Bounds on the pair-binding energy of an 11-site piece of the square lattice in the attractive Hubbard model

The sites, with one orbital each, lie on a square grid:

 1   2   3
     4   5   6   7
         8   9  10
            11

The 13 nearest-neighbour bonds are 1–2–3, 4–5–6–7, 8–9–10, 2–4, 3–5, 5–8, 6–9, 7–10 and 9–11. The Hamiltonian is H = −t Σ hᵢⱼ + U Σ nᵢ↑nᵢ↓, where hᵢⱼ = Σσ (c†ᵢσ cⱼσ + h.c.) hops along a bond. Here t = 1 and U = −3, so energies are in units of t.

E(N) is the lowest energy of this finite lattice model with N electrons and any spin. We bound Δ = E(6) + E(4) − 2E(5).

Bounds are rounded outwards (lower ones down, upper ones up). Differences and percentages come from the printed numbers.

The one-electron levels are ±2.705, ±2, ±1, ±0.827 and 0 (three times), so five free electrons leave an open shell, with one in the orbital at −1. Site by site, the frontier orbital is (0.41, 0.41, 0, 0, −0.41, 0, 0.41, −0.41, 0, 0.41, 0) at −1.

energy | N = 4 | N = 5 | N = 6 | second difference
free electrons | −9.410 | −10.410 | −11.410 | 0.000
least interaction energy | −6 | −6 | −9 | −3
best determinant found (upper bounds) | −10.841 | −12.525 | −15.003 | −0.794
Lanczos vector (upper bounds) | −11.481 | −13.096 | −15.630 | −0.919

The Lanczos vectors have spins 0, 1/2 and 0. To prove Δ < 0, a lower bound on E(5) must exceed the mean of its neighbours' upper bounds, −13.5555. For each N we minimize ⟨H⟩ over moments for which ⟨A†B⟩ is a positive semidefinite matrix and ⟨A†(Σnᵢ − N)⟩ = 0, averaging over the symmetry (3↔4), and verify the dual solution in interval arithmetic. For N = 5 every multiplet has a member with total Sᶻ = ½, so that is fixed too. Rung 0 draws A and B from 1, cᵢσ, nᵢ, nᵢ↑nᵢ↓, cᵢ↑cᵢ↓ and the spins Sᵢ, and each later rung adds a family, all together with adjoints, spin-rotated images and i ↔ j.

rung | added | most moments | seconds | E(4) ≥ | E(5) ≥ | E(6) ≥ | Δ ≥ | Δ ≤
0 | – | 625 | 0.3 | −15.410 | −16.410 | −20.410 | −9.628 | 5.709
1 | nᵢ↓cᵢ↑ on the 11 sites | 899 | 0.5 | −11.840 | −13.803 | −16.248 | −1.896 | 0.495
2 | c†ⱼ↓cᵢ↑cᵢ↓ on the 13 bonds | 2009 | 4.8 | −11.788 | −13.670 | −16.208 | −1.804 | 0.229
3 | nᵢcⱼ↑ on the 13 bonds | 3783 | 22 | −11.574 | −13.315 | −15.859 | −1.241 | −0.481

Rung 3 is the first to prove Δ < 0, so no chemical potential makes N = 5 the ground state. Moving one electron between two separate copies that hold 5 each lowers their total energy by 0.481 to 1.241. The last brackets on the three energies are 0.093, 0.219 and 0.229 wide, which makes that on Δ 0.760 wide, or 83% of the trial states' |Δ|.

Rung 2 gives these bounds when it is told less about the sector. With only the mean number fixed, it admits an equal mixture of 4 and 6 electrons, so no list of operators could prove Δ < 0.

rung 2 with | E(4) ≥ | E(5) ≥ | E(6) ≥ | Δ ≥ | Δ ≤
no condition on Sᶻ | −11.788 | −14.088 | −16.208 | −1.804 | 1.065
only ⟨Σnᵢ⟩ = N | −11.789 | −14.089 | −16.208 | −1.805 | 1.067

These are some of the last rung's uncertified moments, with the symmetry-averaged trial states' in brackets.

moment | N = 4 | N = 5 | N = 6
⟨n₁⟩ | 0.088 (0.082) | 0.215 (0.259) | 0.337 (0.389)
⟨n₂⟩ | 0.608 (0.615) | 0.837 (0.974) | 1.033 (1.193)
⟨n₃⟩ | 0.365 (0.381) | 0.353 (0.348) | 0.346 (0.310)
⟨n₅⟩ | 0.633 (0.587) | 0.796 (0.863) | 0.970 (1.150)
⟨n₆⟩ | 0.420 (0.411) | 0.450 (0.414) | 0.470 (0.409)
⟨n₇⟩ | 0.178 (0.171) | 0.371 (0.223) | 0.529 (0.362)
⟨n₈⟩ | 0.205 (0.188) | 0.334 (0.278) | 0.410 (0.335)
Σ⟨nᵢ↑nᵢ↓⟩ | 1.030 (0.989) | 1.292 (1.190) | 1.898 (1.855)

Around other electron numbers, rung 2 gives:

N | E(N) ≥ | E(N) ≤ | Δ ≥ | trial Δ | Δ ≤
2 | −6.384 | −6.174 | – | – | –
3 | −8.773 | −8.448 | −1.276 | −0.759 | −0.109
4 | −11.788 | −11.481 | 0.519 | 1.418 | 2.032
5 | −13.670 | −13.096 | −1.804 | −0.919 | 0.229
6 | −16.208 | −15.630 | −0.228 | 1.106 | 2.262
7 | −17.818 | −17.058 | −2.151 | −1.031 | 0.489
8 | −20.059 | −19.517 | −0.132 | 1.568 | 2.652
9 | −21.348 | −20.408 | – | – | –